Two-orbital bosons with pair exchange on the diamond lattice at filling 1

Each site of the infinite diamond lattice holds any number of bosons a and b, with n = n_a + n_b. A site has 4 neighbours.
H = −Σ_⟨ij⟩ K_ij + Σ u_i, with K_ij = a_i†a_j + b_i†b_j + h.c. and u = 3.3n(n − 1) − 0.3(a†² + b†²)(a² + b²).
Bound e, the lowest energy per site at mean density ⟨n⟩ = 1.

Bounds and percentage ranges are rounded outwards (lower ends down, upper ends up). Gaps and other percentages come from the printed numbers.

Anderson's bound writes H as a sum of overlapping cluster Hamiltonians h, each at least its lowest level. Single bonds need no chemical potential here. Each h conserves N = Σ n, so small N can be diagonalized (levels at or near the minimum are rounded down, to certified floors). For the tail of large N, h is bounded by a sum of one-site floors, since ±K_ij ≤ n_i + n_j, and (a†² + b†²)(a² + b²) ≤ n² gives u ≥ −3.3n + 3n².
A bond has h = −K₁₂ + ¼(u₁ + u₂). On |b, b⟩, |a, b⟩, |a, a⟩, |b², 0⟩, |ab, 0⟩, |a², 0⟩ (symmetrized) it is [0, 0, 0, −2, 0, 0; 0, 0, 0, 0, −2, 0; 0, 0, 0, 0, 0, −2; −2, 0, 0, 3/2, 0, −0.15; 0, −2, 0, 0, 1.65, 0; 0, 0, −2, −0.15, 0, 3/2]. For N = 0…3 the lowest levels are 0, −1, −1.4359, −1.105. For whole n the floor is 0.75n² − 1.825n ≥ 0.6n − 1.85 on each end, so h ≥ 0.6N − 3.7, which is at least −1.3 from N = 4 on. So e ≥ 2 × (−1.4359) ≥ −2.872.

For the star of bonds around a site, let h be 0.59u − 0.27n at the centre, plus the mean of 0.41u + 0.45n − 2K over its 4 neighbours. For N = 0…10 the lowest levels are 0, −1.097, −1.637, −1.943, −2.1084, −2.1092, −1.969, −1.663, −1.22, −0.616, 0.125. For whole n the floor is 1.77n² − 4.217n ≥ 0.7n − 3.147 on the centre and 0.3075n² − 0.72575n ≥ 0.7n − 1.6215 on each of 4 tips, so h ≥ 0.7N − 9.633, which is at least −1.933 from N = 11 on. The stars add up to H with u replaced by u + 0.18n, so e ≥ −0.18 − 2.1092 ≥ −2.290.

Trial states bound e from above. The best Gutzwiller product of one-site states that was found has probabilities P(0), P(1), … ≈ 0.228, 0.562, 0.191, 0.018, 0.001, <0.001, … with a condensate amplitude of 0.93. From its unrounded amplitudes, on-site energy 1.4723 and hopping −3.448 give e ≤ −1.975. Products of clusters of 2 sites, holding 1/4 of the bonds, give −1.993. Those of 3 sites, holding 1/3 of the bonds, give −2.000.

In the table, a cluster's bonds first have equal weights within a class, each with its share of its ends. Then each u, n and bond gets its own weight. The chemical potential is optimized for every entry. Sectors up to the listed N are certified one by one, on symmetric states, which hold the lowest level by Perron–Frobenius. Gaps from the reweighted bounds to −2.000 are relative to T = 3.45, the size of the hopping energy in the cluster product.
clusters | sites | N ≤ | states in the largest sector | e ≥ (equal) | e ≥ (reweighted) | gap | seconds
bonds | 2 | 18 | 670 | −2.872 | −2.872 | 25% | 0.4
pairs of adjacent bonds | 3 | 7 | 416 | −2.533 | −2.517 | 15% | 0.3
stars | 5 | 10 | 6015 | −2.298 | −2.290 | 8.4% | 2
hexagons | 6 | 12 | 114533 | −2.315 | −2.315 | 9.1% | 26

Once averaged over the lattice's symmetries, a state has the same ⟨n⟩, ⟨u⟩ and ⟨K⟩ throughout each class, and reweighting exploits that. The optimum of the equally weighted stars has these uncertified averages:
part | averages | its best share of the class's u or K
α: 1 site of degree 4 | ⟨n⟩ = 1.00, ⟨u⟩ = 1.36 | 0.59
β: 4 sites of degree 1 | ⟨n⟩ = 1.00, ⟨u⟩ = 1.18 | 0.41
4 bonds α–β | ⟨K⟩ = 1.78 | 1.00
After reweighting, ⟨u⟩ = 1.28 on sites and ⟨K⟩ = 1.79 on bonds. Leaving the weights of n or of u unoptimized gives −2.292 or −2.298. With all weights free, also making equivalent sites agree on every P(n) up to n = 4 adds nothing visible. At the reweighted optimum (−2.290) the 5-site cluster has N = 5, and P(n) ≈ 0.209, 0.595, 0.185, 0.011, <0.001, … on a site of degree 4, against 0.226, 0.566, 0.190, 0.017, 0.001, <0.001, … in the cluster product. Thus −2.290 ≤ e ≤ −2.000, and the Gutzwiller bound is too high by 0.72% to 9.2% of T.

With the hopping scaled by s, using reweighted stars:
s | e ≥ | Gutzwiller e ≤
1/4 | −0.131 | 0.000
1/2 | −0.650 | −0.411
3/4 | −1.423 | −1.143
5/4 | −3.199 | −2.857
3/2 | −4.133 | −3.768
2 | −6.041 | −5.640
As e is concave in s, the true hopping energy at s = 1 is at least (−6.041 + 2)/1 = −4.041 and at most (−2 + 0.65)/0.5 = −2.7.